Raising a lower bound a few Pauli strings at a time: one O–O σ bond and two lone pairs of performic acid with its C–O3–O4 angle at 180°

Performic acid (CH₂O₃, SMILES O=COO, with its heavy atoms numbered from the left), with its C–O3–O4 angle set to 180°. It lies in the xy plane. Bond lengths in Å: O3–O4 1.40. We keep 6 electrons in 4 localized RHF/6-31G orbitals, and freeze the other 26. Filled in the mean field: 1 = σ(O3–O4), 2 = p(O3), 3 = pz(O4). Empty: 4 = σ*(O3–O4).

With 3 up and 3 down electrons there are 16 determinants, which fit in 4 qubits. Qubits 1 and 2 say which orbital has no up electron, as 00, 10, 01 or 11 for orbitals 1 to 4, and qubits 3 and 4 say which has no down electron. In Pauli strings, with rounded coefficients in millihartree and without its constant or any very small terms, H is defined as the average of this sum and its image under the exchange of qubits 1 ↔ 3 and 2 ↔ 4:
−5 X1 + 347 Z1 + 480 Z2 − 44 X1X2 − 5 X1Z2 + 44 Y1Y2 − 10 Z1Z2 + 15 X1X3 + 40 Z1Z3 − 102 Z1Z4 + 12 X2X4 + 88 Z2Z4 + 62 X1X2Z3 − 2 X1Z2X3 − 62 Y1Y2Z3 + 24 Z1X2X3 − 4 Z1Z2Z3 − 109 X1X2Z4 − 24 X1Z2X4 + 109 Y1Y2Z4 − 3 Z1X2X4 + 4 Z1Z2Z4 + 48 X1X2X3X4 − 97 Y1Y2X3X4 − 4 X1X2Z3Z4 + 15 X1Z2X3Z4 + 48 Y1Y2Y3Y4 + 4 Y1Y2Z3Z4 + 12 Z1X2Z3X4 + 27 Z1Z2Z3Z4

E₀ is the lowest eigenvalue of this H. Its energy is linear in the moments, the expectation values of Pauli strings. As H is real, we can take the state to be real, so that strings with an odd number of Y's have moment zero. We also average the state over the exchange, so that a string and its image have the same moment. Minimizing ⟨H⟩ over all values of the moments that meet a chosen set of necessary conditions is a semidefinite program, and gives a lower bound (the moment or sum-of-squares hierarchy, or bootstrap).

The conditions that we impose are:
- Box bounds: every moment is within ±1.
- The square O†O has ⟨O†O⟩ ≥ 0 for every real combination O of the operators in a chosen basis, so that their moment matrix ⟨A†B⟩ is positive semidefinite. The basis can hold 1 and any string, times i if it has an odd number of Y's. Products follow from X² = Y² = Z² = 1, XY = iZ, YZ = iX and ZX = iY. A moment enters the program when it first appears in H or in a condition, so a larger basis can bring new unknowns. So we test a candidate on the known part of its matrix, leaving out the operators whose products with it are new moments.

This H is small enough to diagonalize, so we do that first. To make a trial state, we take the main kets of the exact lowest state, and optimize and round their amplitudes. This trial state, which we don't normalize, gives an upper bound. Its kets give the qubits in order, with Z = 1 on 0 and Z = −1 on 1.
ψ = 200|1111⟩ − 23|0000⟩ − 6|0101⟩ − 4|1010⟩ − 2|1100⟩ − 2|0011⟩
Its energy is U ≈ −807.783, and its correlation energy, counted from its first ket, is 24. By the gap we mean U minus the lower bound, and by a gain or loss a rise or fall of the lower bound. We also use E₀ to judge our progress and decide when to stop.

We start with these operators in the basis:
Basis: 1
The bound is then −1850.

At each step we look for single operators or small groups that would rule out the current minimizer, and shortlist them, mainly by cheap estimates that use ψ. We try each candidate by solving again, and keep the one that raises the bound most per operator. Those that we show or work through are picked afterwards: the winner, and a sample that favours large gains and violations. Choices are made before rounding, and ties or very near ties are broken arbitrarily. Gains, losses and computed bounds follow from the rounded gaps, so a very small gain or loss shows as zero. Moments, matrix entries, weights and other diagnostics are each rounded from unrounded values, so they can disagree in the last digits, or show as zero when small. Numbers are computed in floating point unless they are called proved. Proved bounds are rounded outwards, and the windows between them come from the printed numbers, as do percentages. By the minimizer we mean the optimal moments, taken near their analytic centre if they aren't unique.

The dual solution is a certificate: it writes ⟨H⟩ as the bound plus nonnegative terms, such as weighted squares. A term's slack is its value in ψ, so the slacks add up to the gap and show where the bound, or ψ, falls short. In a tight certificate, an operator's square can therefore have a large weight only if the operator nearly annihilates ψ. A certificate's split into squares isn't unique, so squares that we quote in different places can come from different splits.

Step 1. The gap is 1042. We try 22 candidates, and show 6.
Terms with most slack, taking at most one from each block: 88(1 + ⟨Z2Z4⟩) has 176; 109(1 − ⟨X1X2Z4⟩) has 107.
The off-diagonal moments that lower the minimizer's energy most, relative to ψ, are ⟨X1X2Z4⟩ = 1 (0.02 in ψ; coefficient −109 in ⟨H⟩, counting every term with this moment), ⟨Y1Y2Z4⟩ = −1 (−0.02 in ψ; coefficient 109 in ⟨H⟩), ⟨Y1Y2X3X4⟩ = 1 (0.23 in ψ; coefficient −97 in ⟨H⟩) and ⟨X1X2Z3⟩ = −1 (0.02 in ψ; coefficient 62 in ⟨H⟩).
Gains from some candidates: Z2 and Z2Y3Y4 → 88; iY1X2, Z1X2X3 and Y1Y2X3X4 → 112; X3X4, X1X2X3X4 and X1X2Z3Z4 → 84; Z1X2X3, X1Z2X4 and Y1Y2X3X4 → 48; Z1X2X3, Y1Y2Z4 and Y1Y2X3X4 → 112; X1X2X3X4, X1X2Z3Z4 and Z1Z2Y3Y4 → 40.
A larger group can help where its members can't. So when progress is slow, we may also add many of a block's operators at once, and repeatedly drop those that the certificate needs least. Of the groups along the way that are small enough for one step (never over 14) and keep over 15% of the gain that the pruning starts with, we take the one that gains most per operator. Blocks that lack fewer than four operators are left out. A dash means that the operators added gain too little to be worth pruning, or that pruning left no such group. The pruning starts from only 40 of the missing operators.
missing operators | gain from all | group left by pruning | its gain | per operator
255 | 1042 | Z1, Z2, Z4, X2X4, X3X4, X1Z2X3, Z1X2X4, Z2Y3Y4 | 660 | 83
We keep Z1, Z2, Z4, X2X4, X3X4, X1Z2X3, Z1X2X4 and Z2Y3Y4.

Step 2. The gap is 382. We try 50 candidates, and show 12.
Terms with most slack: 40(1 + ⟨Z1Z3⟩) has 80; 62(1 − ⟨Y1Y2Z3⟩) has 63.
(a) The minimizer has ⟨Z1Z2Z3Z4⟩ = −1 (1.00 in ψ) and ⟨Z1Z4⟩ = 0.97. For O = Z1 − Z4 + Z2Z3Z4,
⟨O†O⟩ = 3 − 4⟨Z1Z4⟩ + 2⟨Z1Z2Z3Z4⟩ = 3.00 − 3.88 − 2.00 = −2.88, against 1.0 in ψ.
Adding Z2Z3Z4 would bring in the new moments ⟨Z1Y2Y4⟩ and ⟨Z1Y2Z3Y4⟩, and constrain ⟨Z1Z2Z3Z4⟩, whose box-bound term has slack 54. It gains 65.
(b) For O = Z1 − Z4 − Z1Z2Z3,
⟨O†O⟩ = 3 − 4⟨Z1Z4⟩ + 2⟨Z1Z2Z3Z4⟩ = 3.00 − 3.88 − 2.00 = −2.88, against 1.0 in ψ.
Adding Z1Z2Z3 would bring in the new moment ⟨Y1Y3⟩, and constrain ⟨Z1Z3⟩, ⟨Z1Z2Z3Z4⟩ and ⟨Z1Z2Z3⟩, whose box-bound terms have slack 80 + 54 + 8 = 142. It gains 125.
Gains from other candidates: X1 → 8; X3 → 9; Z3 → 100; Z3, Z1Z2Z3 and iZ1X3Y4 → 256; Z1Z3 → 100; Y3Y4 → 64; X2Z3X4 → 80; iX1X2X3Y4 → 46; Z1X2Z3X4 → 97; Z1Z2X3X4 → 45.
We keep Z1Z2Z3. To see why Z1Z2Z3 and Z1 go together, note that Z1Z2Z3|1111⟩ = Z1|1111⟩. So this ket of ψ is annihilated by Z1Z2Z3 − Z1. Its square averages to 0.006 in ψ, against 1.0 for Z1Z2Z3 alone. The new certificate has Z1Z2Z3 in the square of Z1 − 0.51 Z1Z2Z3 − 0.4 Z2 + 0.33 X3X4 + …, with weight 97.

Step 3. The gap is 256.9. We try 51 candidates, and show 10.
Terms with most slack: 62(1 − ⟨Y1Y2Z3⟩) has 63; the square of X3X4 − 0.97 Z2 + 0.84 Z1 + 0.44 + … with weight 34 has 62; 48(1 + ⟨X1X2X3X4⟩) has 37.
(a) The minimizer has ⟨Y1Y2Z3⟩ = 1 (−0.02 in ψ; coefficient −62 in ⟨H⟩), ⟨X1X2Z4⟩ = 0.69 (0.02 in ψ; coefficient −109 in ⟨H⟩) and ⟨Z1Z2Z3Z4⟩ = 0.67. For O = Z4 − Y1Y2Z3Z4 − 0.9 Z1Z2Z3,
⟨O†O⟩ = 2.81 − 2⟨Y1Y2Z3⟩ − 1.8⟨Z1Z2Z3Z4⟩ − 1.8⟨X1X2Z4⟩ = 2.81 − 2.00 − 1.21 − 1.24 = −1.64, against 1.0 in ψ.
Adding Y1Y2Z3Z4 would constrain ⟨Y1Y2Z3⟩ and ⟨Y1Y2Y3Y4⟩, whose box-bound terms have slack 63 + 37 = 100. It gains 89.5.
(b) For O = Z1Z2Z3 + iZ2X3Y4 − 0.9 Z4,
⟨O†O⟩ = 2.81 − 2⟨Y1Y2Z3⟩ − 1.8⟨Z1Z2Z3Z4⟩ − 1.8⟨X1X2Z4⟩ = 2.81 − 2.00 − 1.21 − 1.24 = −1.64, against 1.0 in ψ.
Adding iZ2X3Y4 would constrain ⟨Y1Y2Z3⟩, whose box-bound term has slack 63. It gains 72.7.
Gains from other candidates: Z1Z2 → 77.0; Z1X3X4 → 17.6; Z1Y3Y4 → 77.9; iX1X2X3Y4 → 66.4; iX1Y2Y3Y4 → 53.5; iY1X2X3X4 → 53.8; iZ1Y2Z3X4 → 12.4; Z1Z2Y3Y4 → 59.4.
We keep Y1Y2Z3Z4.

In tables, O combines the new operators, and perhaps some already in the basis, so that its square has a negative average at the minimizer.

Step 4. The gap is 167.4. We try 50 candidates, and show 10.
Terms with most slack: the square of Z1 + 0.71 X3X4 − 0.61 Y1Y2Z3Z4 + 0.83 + … with weight 54 has 60; 48(1 + ⟨X1X2X3X4⟩) has 37.
Off the diagonal, the energy is lowered most by ⟨X1X2Z4⟩ = 0.45 (0.02 in ψ; coefficient −109 in ⟨H⟩), ⟨X1X2X3X4⟩ = −1 (−0.23 in ψ; coefficient 48 in ⟨H⟩) and ⟨Y1Y2Z3⟩ = 0.56 (−0.02 in ψ; coefficient −62 in ⟨H⟩).
The minimizer has ⟨Z1X2Z3X4⟩ = −1 (−0.03 in ψ; coefficient 12 in ⟨H⟩), ⟨Z1⟩ = −0.92 and ⟨Z1X2X4⟩ = −0.07. For O = Z2Z3 + 0.8 iZ1Y2X4 + 0.7 Z2,
⟨O†O⟩ = 2.13 + 1.6⟨Z1X2Z3X4⟩ + 1.4⟨Z1⟩ + 1.12⟨Z1X2X4⟩ = 2.13 − 1.60 − 1.29 − 0.08 = −0.84, against 0.77 in ψ.
Adding Z2Z3 and iZ1Y2X4 would bring in the new moment ⟨Z1Y2Y4⟩. They gain 39.0, and separately they gain 16.8 and 5.6.
Other candidates:
add | O | ⟨O†O⟩ | in ψ | gain
X3 | X3 − 0.9 Z4 − 0.9 | −2.3 | 1.0 | 8.6
X1X2 | X1X2 + X3X4 − 0.7 X2X4 | −0.81 | 2.0 | 25.1
Y1Y2 | Y1Y2Z3Z4 − 0.8 Y1Y2 − 0.7 Z4 + 0.6 Z1Z2Z3 − 0.4 X1Z2X3 | −0.66 | 0.21 | 17.9
Z1Z2 | Z1Z2 − 0.8 X3X4 + 0.6 Z2 + 0.6 Y1Y2Z3Z4 | −2.3 | 1.0 | 29.2
Y1Y2Z3 | Z4 − Y1Y2Z3 − Y1Y2Z3Z4 + 1 | −1.1 | 0.13 | 36.2
iZ1X2Y3 | X3X4 − iZ1X2Y3 − 0.7 X1Z2X3 | −0.89 | 2.5 | 18.8
X1X2X3X4 | X1X2X3X4 + 0.9 Z1 + 1.4 | −1.3 | 0.69 | 45.2
iX1Y2Z3Z4 | iX1Y2Z3Z4 − 0.6 Z2 − 0.6 Z2Y3Y4 + 0.5 Y1Y2Z3Z4 | −1.4 | 0.76 | 73.8
iY1X2X3X4 | Z1 + 0.7 iY1X2X3X4 + 0.7 | −0.71 | 0.30 | 52.6
We keep iX1Y2Z3Z4. Note that iX1Y2Z3Z4|1111⟩ = −Y1Y2Z3Z4|1111⟩. So this ket of ψ is annihilated by iX1Y2Z3Z4 + Y1Y2Z3Z4. Its square averages to 0.056 in ψ, against 1.0 for iX1Y2Z3Z4 alone. The new certificate has iX1Y2Z3Z4 in the square of iX1Y2Z3Z4 + 0.95 Y1Y2Z3Z4 − 0.42 Z2Y3Y4 − 1.16 + …, with weight 58, and its cross terms with iX1Y2Z3Z4 supply all of the coefficient 48 of ⟨X1X2X3X4⟩ in ⟨H⟩.

If a square averages to −v at the minimizer, forcing it up to zero should raise the bound by about kv²/2, where k is its stiffness. A new operator often gains more than that, since it allows other squares too. One extra solve gives the stiffness of every square: 1/k = gᵀ(∇²Φ)⁻¹g, where g is the gradient of that average with respect to the independent moments, and Φ = −μ Σ log det is the interior-point solver's barrier, summed over the blocks and scalar inequalities, at the central path's point with μ = gap/200. These estimates can be a poor guide, so we leave them out at steps where box bounds account for much of the gap, and out of a step's table, or its set of worked examples, if that has an estimate far above the gap.

Step 5. The gap is 93.6. We try 50 candidates, and show 11.
Terms with most slack: the square of Z1 + 0.89 Z1X2X4 − 0.8 Y1Y2Z3Z4 + 0.65 X3X4 + … with weight 43 has 34; 12(1 + ⟨Z1X2Z3X4⟩) has 12.
Off the diagonal, the energy is lowered most by ⟨Y1Y2X3X4⟩ = 0.52 (0.23 in ψ; coefficient −97 in ⟨H⟩), ⟨Z1X2X3⟩ = −0.65 (0.00 in ψ; coefficient 24 in ⟨H⟩) and ⟨X1X2X3X4⟩ = −0.52 (−0.23 in ψ; coefficient 48 in ⟨H⟩).
The minimizer has ⟨X1⟩ = 1 (0.00 in ψ; coefficient −5 in ⟨H⟩), ⟨X1Z2⟩ = 1 (0.00 in ψ; coefficient −5 in ⟨H⟩) and ⟨Z2⟩ = −0.96. For O = iY1Z3 − Z1Z3 − Z1Z2Z3,
⟨O†O⟩ = 3 − 2⟨X1⟩ − 2⟨X1Z2⟩ + 2⟨Z2⟩ = 3.00 − 2.00 − 2.00 − 1.92 = −2.92, against 1.1 in ψ.
Adding iY1Z3 and Z1Z3 would bring in 5 new moments, and give the enlarged matrix the lowest eigenvalue −1.2, whose eigenvector's square has stiffness 80, which suggests a gain of 58. They gain 27.0, and separately they gain 2.2 and 17.4.
Other candidates:
add | lowest eigenvector of the enlarged matrix | eigenvalue −v | eigenvector's square in ψ | k | kv²/2 | gain
X3 | 0.6 X3 − 0.5 Z4 − 0.3 X1Z2X3 − 0.5 + … | −1.2 | 0.49 | 41 | 30 | 8.9
Z3 | 0.6 Z3 + 0.5 Z1X2X4 + 0.3 Z1 − 0.3 Z1Z2Z3 + … | −0.89 | 0.067 | 270 | 107 | 27.9
X1Z2 | 0.6 X1Z2 − 0.5 Z2 − 0.3 X1Z2X3 − 0.5 + … | −1.2 | 0.49 | 41 | 30 | 9.2
Z1Z3 | 0.6 Z1Z3 + 0.6 X2X4 + 0.3 Z1Z2Z3 + 0.2 Z1X2X4 + … | −0.73 | 0.20 | 260 | 69 | 17.4
iX1Y2Z4 | 0.7 iX1Y2Z3Z4 + 0.4 iX1Y2Z4 + 0.4 Y1Y2Z3Z4 − 0.3 Z2Y3Y4 + … | −0.27 | 0.082 | 450 | 16 | 19.6
iX1Z2Y4 | 0.6 Y1Y2Z3Z4 + 0.5 iX1Z2Y4 + 0.4 iX1Y2Z3Z4 − 0.3 X3X4 + … | −0.57 | 0.40 | 210 | 34 | 15.0
X1X2Z3Z4 | 0.6 iX1Y2Z3Z4 − 0.6 X1X2Z3Z4 − 0.4 X3X4 − 0.2 Z4 + … | −0.28 | 0.21 | 380 | 15 | 20.2
iX1Y2Y3Y4 | 0.6 Z2 − 0.4 iX1Y2Y3Y4 + 0.2 Z2Y3Y4 + 0.6 + … | −0.17 | 0.091 | 700 | 10 | 19.8
iY1Y2Y3X4 | 0.6 iY1Y2Y3X4 − 0.6 X1Z2X3 − 0.4 Z4 + 0.3 Z1X2X4 + … | −0.42 | 0.63 | 220 | 19 | 12.5
Z1X2Z3X4 | 0.6 Z1X2Z3X4 + 0.4 Z1X2X4 + 0.2 Z1 + 0.6 + … | −0.77 | 0.11 | 390 | 116 | 44.6
We keep Z1X2Z3X4. Note that Z1X2Z3X4|1111⟩ = −Z1X2X4|1111⟩. So this ket of ψ is annihilated by Z1X2Z3X4 + Z1X2X4. Its square averages to 0.056 in ψ, against 1.0 for Z1X2Z3X4 alone. The new certificate has Z1X2Z3X4 in the square of Z1X2X4 − 0.54 X1Z2X3 + 0.51 Z1X2Z3X4 + 0.13 + …, with weight 91, and its cross terms with Z1X2Z3X4 supply all of the coefficient 12 of ⟨Z1X2Z3X4⟩ in ⟨H⟩.

Step 6. The gap is 49.0. We try 50 candidates, and show 8.
Off the diagonal, the energy is lowered most by ⟨Y1Y2X3X4⟩ = 0.43 (0.23 in ψ; coefficient −97 in ⟨H⟩), ⟨X1X2Z3⟩ = −0.28 (0.02 in ψ; coefficient 62 in ⟨H⟩) and ⟨X1X2Z4⟩ = 0.19 (0.02 in ψ; coefficient −109 in ⟨H⟩).
The minimizer has ⟨X1⟩ = 1 (0.00 in ψ; coefficient −5 in ⟨H⟩), ⟨X1Z2⟩ = 1 (0.00 in ψ; coefficient −5 in ⟨H⟩) and ⟨Z2⟩ = −0.96. For O = X3 − Z4 − 1,
⟨O†O⟩ = 3 − 2⟨X1Z2⟩ − 2⟨X1⟩ + 2⟨Z2⟩ = 3.00 − 2.00 − 2.00 − 1.92 = −2.92, against 1.1 in ψ.
Adding X3 would bring in 6 new moments, and give eigenvalue −1.2 and stiffness 75, so we expect 54, except that a gain can't exceed the gap. It gains 9.2.
Other candidates:
add | eigenvector | −v | in ψ | k | kv²/2 | gain
X1Z2 | 0.6 X1Z2 − 0.5 Z2 − 0.3 X1Z2X3 − 0.5 + … | −1.1 | 0.47 | 75 | 45 | 9.1
Z2Z4 | 0.6 Z2Z4 + 0.4 iX1Y2Z3Z4 − 0.4 Z1 + 0.3 Z4 + … | −0.25 | 0.050 | 81 | 2.5 | 6.6
iX3Y4 | 0.6 iX3Y4 − 0.6 X3X4 − 0.3 Z1 + 0.3 X2X4 + … | −0.29 | 0.057 | 95 | 4.0 | 12.0
X3Z4 | 0.6 X3Z4 − 0.6 Z4 − 0.07 Z1Z2Z3 − 0.6 + … | −1.0 | 0.36 | 120 | 60 | 9.2
iY1X2X4 | 0.7 Z1X2X4 − 0.5 iY1X2X4 + 0.4 X2X4 − 0.2 X1Z2X3 + … | −0.37 | 0.34 | 190 | 13 | 3.2
iZ1X2Y4 | 0.8 Z1X2X4 − 0.5 iZ1X2Y4 − 0.3 X1Z2X3 + 0.2 Z1X2Z3X4 + … | −0.091 | 0.022 | 1400 | 5.8 | 7.2
Y1Y2X3X4 | 0.3 Z2 − 0.3 Y1Y2X3X4 + 0.3 Z4 + 0.8 + … | −0.13 | 0.026 | 1100 | 9.3 | 14.7
We keep Y1Y2X3X4.

Step 7. The gap is 34.3. We try 50 candidates, and show 8.
(a) The minimizer has ⟨X1⟩ = 1 (0.00 in ψ; coefficient −5 in ⟨H⟩) and ⟨X1X3⟩ = 0.05. For O = Z2X3 − 0.7 Z2 − 0.7 X1Z2X3,
⟨O†O⟩ = 1.98 − 2.8⟨X1⟩ + 0.98⟨X1X3⟩ = 1.98 − 2.80 + 0.05 = −0.77, against 1.9 in ψ.
Adding Z2X3 would bring in 6 new moments. It gains 2.6.
(b) The minimizer has ⟨X1Z2X4⟩ = 0.67 (0.00 in ψ; coefficient −24 in ⟨H⟩), ⟨Z2⟩ = −0.96 and ⟨X1X4⟩ = 0.12. For O = X3X4 + 0.8 Z2X3X4 − 0.6 X1Z2X3,
⟨O†O⟩ = 2 + 1.6⟨Z2⟩ − 1.2⟨X1Z2X4⟩ − 0.96⟨X1X4⟩ = 2.00 − 1.54 − 0.80 − 0.12 = −0.46, against 0.44 in ψ.
Adding Z2X3X4 would bring in the new moment ⟨Z1Y2Y3⟩. It gains 19.5.
Gains from other candidates: iY1 and Z1Z2 → 25.1; X3 → 8.9; X1Z2 → 8.8; X3Z4 → 9.0; X2Z3Z4 → 3.7; iZ1X2Y3X4 → 3.7.
We keep Z2X3X4. Note that Z2X3X4|1111⟩ = −X3X4|1111⟩. So this ket of ψ is annihilated by Z2X3X4 + X3X4. Its square averages to 0.054 in ψ, against 1.0 for Z2X3X4 alone. The new certificate has Z2X3X4 in the square of Z2X3X4 + 0.9 X3X4 + 0.83 Z1 − 0.79 Y1Y2Z3Z4 + …, with weight 34.

Step 8. The gap is 14.76. We try 50 candidates, and show 10.
Terms with most slack: 5.0(1 − ⟨X1⟩) has 5.0; 5.0(1 − ⟨X1Z2⟩) has 5.0.
Off the diagonal, the energy is lowered most by ⟨X1X2Z4⟩ = 0.10 (0.02 in ψ; coefficient −109 in ⟨H⟩), ⟨X1Z2X4⟩ = 0.26 (0.00 in ψ; coefficient −24 in ⟨H⟩) and ⟨Y1Y2Z4⟩ = −0.07 (−0.02 in ψ; coefficient 109 in ⟨H⟩).
add | O | ⟨O†O⟩ | in ψ | gain
X3 | X3 − Z4 − 1 | −2.9 | 1.1 | 8.68
X4, iX3Y4 | X4 − X3X4 + iX3Y4 | −2.9 | 1.1 | 12.19
X1Z2 | Z2 − X1Z2 + 1 | −2.9 | 1.1 | 8.39
Z1X3 | Z1 − 0.7 Z1X3 − 0.7 Z1Z2Z3 | −0.69 | 0.58 | 2.85
X1Z4, Z2Z4, X1Z2Z4 | Z4 − X1Z4 + Z2Z4 − X1Z2Z4 | −7.8 | 0.11 | 10.43
X3Z4 | Z4 − X3Z4 + 1 | −2.9 | 1.1 | 9.15
X1X3X4 | X3X4 − X1X3X4 + Z2X3X4 | −2.9 | 1.1 | 8.73
iY2Z3Z4 | iX1Y2Z3Z4 − 0.7 iY2Z3Z4 + 0.7 Y1Y2Z3Z4 | −0.72 | 0.62 | 4.60
Y1Y2Z3X4 | Z1X2Z3X4 − 0.8 Y1Y2Z3X4 − 0.6 X2X4 | −0.60 | 0.80 | 2.21
iZ1X2Y3X4 | Z1X2Z3X4 + 0.7 Z1X2X4 − 0.7 iZ1X2Y3X4 | −0.72 | 0.62 | 3.82
We keep X3Z4.

Step 9. The gap is 5.61. We try 51 candidates, and show 13.
Terms with most slack: the square of Z4 + 0.81 Z2 − 0.6 X3X4 + 1.71 + … with weight 54 has 3.1.
(a) The minimizer has ⟨X1Z2X4⟩ = 0.28 (0.00 in ψ; coefficient −24 in ⟨H⟩), ⟨Z1⟩ = −0.93, ⟨Z1Z2⟩ = 0.92 and ⟨Y1Z2Z3Y4⟩ = −0.03. For O = Z1Y3Y4 − Z1X2Z3X4 − 0.9 Z1X2X4 − 0.8 Z2Y3Y4,
⟨O†O⟩ = 3.45 − 2⟨X1Z2X4⟩ − 1.6⟨Z1Z2⟩ + 1.8⟨Z1⟩ + 1.44⟨Y1Z2Z3Y4⟩ = 3.45 − 0.56 − 1.47 − 1.67 − 0.04 = −0.29, against 0.10 in ψ.
Adding Z1Y3Y4 would bring in the new moment ⟨Z1X2Z3⟩, and give eigenvalue −0.15 and stiffness 230, so we expect 2.6. It gains 4.43.
(b) The minimizer has ⟨X1⟩ = 0.404 (0.00 in ψ; coefficient −5 in ⟨H⟩) and ⟨Z1⟩ = −0.932. For O = Z1 − 0.4 X1 + 1.1,
⟨O†O⟩ = 2.37 + 2.2⟨Z1⟩ − 0.88⟨X1⟩ = 2.370 − 2.050 − 0.356 = −0.036, against 0.23 in ψ.
Adding X1 would bring in 5 new moments, and give eigenvalue −0.047 and stiffness 72, so we expect 0.08. It gains 0.16.
Gains from other candidates: iX1Y2 → 3.63; X1X3 → 1.90; Z2X3 → 0.41; iX3Y4 → 3.27; iX1Y2Z4 → 4.24; iY2Z3X4 → 2.96; Z2Z3Z4 → 3.10; X1Y2X3Y4 → 1.93; Y1Z2Y3Z4 → 1.13; iZ1X2Z3Y4 → 2.10; Z1Z2X3Z4 → 0.31.
We keep Z1Y3Y4.

Step 10. The gap is 1.179. We try 50 candidates, and show 6.
Terms with most slack: the square of Y1Y2Z3Z4 + 0.93 iX1Y2Z3Z4 − 0.84 Z2 − 1.23 + … with weight 43 has 0.49.
add | eigenvector | −v | in ψ | k | kv²/2 | gain
iY3 | 0.5 X3Z4 + 0.5 Z2 + 0.5 iY3 − 0.4 Z4 + … | −0.080 | 0.010 | 170 | 0.54 | 0.285
Z1Z2 | 0.7 Z1Z2 + 0.4 Z2 − 0.2 Y1Y2X3X4 + 0.4 + … | −0.020 | 0.0010 | 1100 | 0.22 | 0.696
Z2X3 | 0.5 X3Z4 − 0.5 Z2X3 + 0.5 Z2 − 0.5 Z4 + … | −0.17 | 0.008 | 32 | 0.46 | 0.285
iX1Y2Z4 | 0.6 iX1Y2Z3Z4 − 0.4 Z2 + 0.4 iX1Y2Z4 − 0.3 + … | −0.0089 | 0.0027 | 2600 | 0.10 | 0.291
iY2Z3X4 | 0.6 Z1X2X4 + 0.5 X2X4 + 0.4 Z1X2Z3X4 + 0.3 iY2Z3X4 + … | −0.0029 | 0.0011 | 2900 | 0.012 | 0.041
Z1Z2X3Z4 | 0.5 Z1Z2X3Z4 − 0.5 X3Z4 + 0.5 Z1 − 0.4 Z2 + … | −0.11 | 0.006 | 26 | 0.16 | 0.118
We keep Z1Z2. Note that Z1Z2|1111⟩ = −Z2|1111⟩. So this ket of ψ is annihilated by Z1Z2 + Z2. Its square averages to 0.056 in ψ, against 1.0 for Z1Z2 alone. The new certificate has Z1Z2 in the square of Z1Z2 + 0.6 Z2 + 0.42 Z1Z2Z3 − 0.27 Y1Y2X3X4 + …, with weight 86, and its cross terms with Z1Z2 supply 47 of the coefficient 48 of ⟨X1X2X3X4⟩ in ⟨H⟩.

Step 11. The gap is 0.483. We try 50 candidates, and show 9.
add | eigenvector | −v | in ψ | k | kv²/2 | gain
iZ1Y3 | 0.6 Z4 − 0.5 X3Z4 + 0.4 iZ1Y3 − 0.4 Z2 + … | −0.041 | 0.012 | 190 | 0.16 | 0.190
iX2Y3 | 0.6 X3X4 − 0.5 Y1Y2Z3Z4 − 0.4 iX1Y2Z3Z4 + 0.07 iX2Y3 + … | −0.0039 | 0.00029 | 19000 | 0.14 | 0.230
Z2X3 | 0.5 Z2X3 − 0.5 Z2 − 0.5 X3Z4 + 0.5 Z4 + … | −0.10 | 0.003 | 54 | 0.27 | 0.198
Z3Z4 | 0.6 Z4 + 0.6 Z3Z4 + 0.3 Z1Z2 − 0.2 Y1Y2X3X4 + … | −0.010 | 0.0072 | 1100 | 0.055 | 0.415
iZ1Z2Y3 | 0.5 iZ1Z2Y3 + 0.5 X3Z4 + 0.4 Z2 − 0.4 Z1Z2Z3 + … | −0.062 | 0.0034 | 110 | 0.21 | 0.203
iX1Y2Z4 | 0.6 Z2 − 0.4 Z4 − 0.4 iX1Y2Z4 + 0.3 Z1Z2 + … | −0.0010 | 0.0034 | 15000 | 0.008 | 0.042
iX1Z2Y3Z4 | 0.5 iX1Z2Y3Z4 + 0.5 Z1X2X4 + 0.4 X1Z2X3 + 0.4 Z2 + … | −0.0048 | 0.0017 | 11000 | 0.13 | 0.231
Y1Y2Y3Y4 | 0.5 Y1Y2Y3Y4 + 0.3 Y1Y2X3X4 + 0.3 Z4 + 0.6 + … | −0.0045 | 0.00051 | 13000 | 0.13 | 0.240
iZ1Z2Y3Z4 | 0.6 Z4 − 0.5 X3Z4 + 0.4 iZ1Z2Y3Z4 − 0.4 Z2 + … | −0.040 | 0.012 | 130 | 0.10 | 0.197
We keep Z3Z4. The new certificate has Z3Z4 in the square of Z4 + 0.53 Z3Z4 − 0.2 Z2X3X4 + 0.67 + …, with weight 164, and its cross terms with Z3Z4 supply 35 of the coefficient 109 of ⟨Y1Y2Z4⟩ in ⟨H⟩.

Step 12. The gap is 0.068. We try 51 candidates, and show 13.
The minimizer has ⟨Z1X2Z3⟩ = 0.019 (0.000 in ψ; coefficient 0 in ⟨H⟩), ⟨Z1X2Z4⟩ = −0.015 (0.000 in ψ; coefficient 0 in ⟨H⟩), ⟨Z1Z2⟩ = 0.9970 and ⟨Z1Z2Z4⟩ = −0.971. For O = Z1Y3Y4 − Z2Y3Y4 + 0.5 iZ2Y3 − 0.5 X3Z4,
⟨O†O⟩ = 2.5 − 2⟨Z1Z2⟩ − ⟨Z1X2Z3⟩ + ⟨Z1X2Z4⟩ + 0.5⟨Z1Z2Z4⟩ = 2.5000 − 1.9940 − 0.0190 − 0.0150 − 0.4855 = −0.0135, against 0.019 in ψ.
Adding iZ2Y3 would bring in 5 new moments, and give eigenvalue −0.015 and stiffness 88, so we expect 0.010. It gains 0.061.
Gains from other candidates: X3 → 0.057; iY3 → 0.054; iY1X3 → 0.023; Y1Y3 → 0.016; Z2X3 → 0.029; iY3Z4 → 0.057; iZ1Z2Y3 → 0.050; Z1X3Z4 → 0.020; iZ2Y3Z4 → 0.039; iX1Z2Y3Z4 → 0.017; Z1Z2X3Z4 → 0.027; iZ1Z2Y3Z4 → 0.060.
We keep iZ2Y3.

With 19 operators added, the bound is −807.790 and the gap is 0.007. We stop here, because little is left to gain in this way.

Putting every allowed operator into the basis would leave a gap of 0.002.

To see which of the first 11 choices still matter, we take each out of the final basis in turn:
operators | gain when added | loss if removed now
Z1, Z2, Z4, X2X4, X3X4, X1Z2X3, Z1X2X4, Z2Y3Y4 | 660 | 569
Z1Z2Z3 | 125 | 0.087
Y1Y2Z3Z4 | 89.5 | 0.009
iX1Y2Z3Z4 | 73.8 | 0.009
Z1X2Z3X4 | 44.6 | 11.80
Y1Y2X3X4 | 14.7 | 8.91
Z2X3X4 | 19.5 | 0.099
X3Z4 | 9.15 | 9.99
Z1Y3Y4 | 4.43 | 0.782
Z1Z2 | 0.696 | 0.462
Z3Z4 | 0.415 | 0.298

The sum-of-squares certificate for the conditions that we chose, rounded to rational numbers and verified in exact arithmetic, proves E₀ ≥ −807.790. These are some of its main squares:
weight | operator | slack
190 | Z4 + 0.48 Z3Z4 − 0.29 Z1 + 0.77 + … | 0.002
133 | Z1Z2 + 0.59 Z2 + 0.32 Z3Z4 + 0.3 Z1 + … | 0.001
23 | Z1 + 0.44 Z2X3X4 − 0.38 Z2 + 0.29 X3X4 + … | 0.001
17 | Z1X2X4 + 0.7 X3X4 + 0.63 Z1Z2Z3 + 0.63 Z1X2Z3X4 + … | 0.0004
9.2 | Z2X3X4 − 0.79 Z3Z4 + 0.64 iX1Y2Z3Z4 + 0.94 + … | 0.001
3.4 | Z3Z4 − 0.79 Z2 − 0.52 Z1Y3Y4 − 1.8 + … | 0.0005

With the trial state, we have proved −807.790 ≤ E₀ ≤ −807.783, a window of 0.007, or 0.029% of ψ's correlation energy. Our earlier diagonalization gave E₀ ≈ −807.785, so the lower bound is off by 0.005 and the upper by 0.002.